Consistent marginals for the spin-1 Heisenberg J₁–J₂ chain with a field along z

Each site n ∈ ℤ has a spin Sₙ of length 1 (ħ = 1), and

H = Σₙ [Sₙ·Sₙ₊₁ + 1.5 Sₙ·Sₙ₊₂ − Sᶻₙ].

Bound the ground-state energy per site, e, by requiring a cluster's density matrix to look translation invariant.

Gaps and percentages come from the printed, rounded numbers, unless stated otherwise.

On S₁…S₅, sharing each term equally among its copies gives

K = (1/4) (S₁·S₂ + S₂·S₃ + S₃·S₄ + S₄·S₅) + (1/2) (S₁·S₃ + S₂·S₄ + S₃·S₅) − (1/5) (Sᶻ₁ + Sᶻ₂ + Sᶻ₃ + Sᶻ₄ + Sᶻ₅),

whose translates add up to H. The lowest sectors of K begin at −2.583 for total Sᶻ = 0 (51 states), −2.783 for 1 (45) and −2.407 for 2 (30). So e ≥ −2.783 (bounds are verified and rounded outwards). Averaged over translations, the true state has the same reduced density matrix (marginal) on S₁…S₄ and S₂…S₅, and minimizing ⟨K⟩ under that condition raises the bound to −2.357. To see what matters, each row below requires one more operator to have the same mean on all its copies in the cluster. Each was picked for its gain and simplicity, from up to 13 tried at that step.

operator | copies' means in the previous optimal density matrix | e ≥ | part of the full gain so far | lost if only this row is dropped (from unrounded values)
Sᶻₙ | 0.72, 0.03, −0.50, 0.03, 0.72 | −2.601 | 43% | 45%
Sₙ·Sₙ₊₂ | −1.40, −1.78, −1.40 | −2.514 | 63% | 35%
Sₙ·Sₙ₊₁ | −0.94, 0.23, 0.23, −0.94 | −2.396 | 91% | 13%
(Sₙ·Sₙ₊₁)² | 1.24, 1.36, 1.36, 1.24 | −2.388 | 93% | 2%
(Sᶻₙ)² | 0.55, 0.80, 0.63, 0.80, 0.55 | −2.384 | 94% | 0.9%

The multipliers of these conditions add terms that cancel between translates. Rounded, they give the certificate

K′ = 0.165 S₁·S₂ + 0.335 S₂·S₃ + 0.335 S₃·S₄ + 0.165 S₄·S₅ + 0.735 S₁·S₃ + 0.03 S₂·S₄ + 0.735 S₃·S₅ − 0.18 Sᶻ₁ − 0.05 Sᶻ₂ − 0.54 Sᶻ₃ − 0.05 Sᶻ₄ − 0.18 Sᶻ₅ − 0.055 (S₁·S₂)² + 0.055 (S₂·S₃)² + 0.055 (S₃·S₄)² − 0.055 (S₄·S₅)² − 0.025 (Sᶻ₁)² + 0.005 (Sᶻ₂)² + 0.04 (Sᶻ₃)² + 0.005 (Sᶻ₄)² − 0.025 (Sᶻ₅)².

The lowest sectors of K′ begin at −2.392 for total Sᶻ = −1, −2.388 for 0 and −2.382 for 1. So e ≥ −2.392. The last row's −2.384 uses the multipliers before rounding, and the full −2.357 uses all the conditions, in separate certificates.

Matrix-product states of bond dimension χ give e ≤ −1.851 (χ = 2), −2.104 (χ = 4), −2.136 (χ = 8), −2.160 (χ = 16) and −2.174 (χ = 32). The best product state found has −1.645, so the correlation energy is about 0.529. The table's three lower bounds impose no condition, equal means for the terms of H, and equal marginals. The gap from the third to −2.174 is given relative to the correlation energy.

cluster | states | no condition | terms of H | marginals | gap | time
S₁S₂S₃ | 27 | −10/3 | −3 | −3 | 156% | 0.3 s
S₁…S₄ | 81 | −3.133 | −3 | −3 | 156% | 0.09 s
S₁…S₅ | 243 | −2.783 | −2.396 | −2.357 | 35% | 0.3 s

Hence −2.357 ≤ e ≤ −2.174. The lower bound comes from the marginals on S₁…S₅, by a separate certificate that is not printed. On S₁…S₅, operators outside H close 18% of the gap left at −2.396.

uncertified mean | optimum on 5 spins | trial state
Sₙ·Sₙ₊₁ | −0.176 | −0.141
Sₙ·Sₙ₊₂ | −1.413 | −1.318
Sᶻₙ | 0.061 | 0.056
(Sₙ·Sₙ₊₁)² | 1.378 | 1.396
(Sᶻₙ)² | 0.655 | 0.641

The optimum has entropy 3.34 bits on S₁…S₅ but 3.67 on S₁…S₄, a drop that no translation-invariant state can have.

With coefficient g on O = Sᶻₙ, equal marginals within S₁…S₅ and freshly optimized trial states with χ ≤ 16 give:

g | e ≥ | e ≤ | product state | gap | ⟨O⟩ at the optimum | in the trial state
−0.25 | −2.331 | −2.143 | −1.587 | 34% | 0.012 | 0.0004
−0.5 | −2.336 | −2.141 | −1.599 | 36% | 0.026 | 0.006
−1 | −2.357 | −2.160 | −1.645 | 38% | 0.061 | 0.065
−1.5 | −2.400 | −2.206 | −1.721 | 40% | 0.112 | 0.121
−2 | −2.471 | −2.280 | −1.828 | 42% | 0.174 | 0.176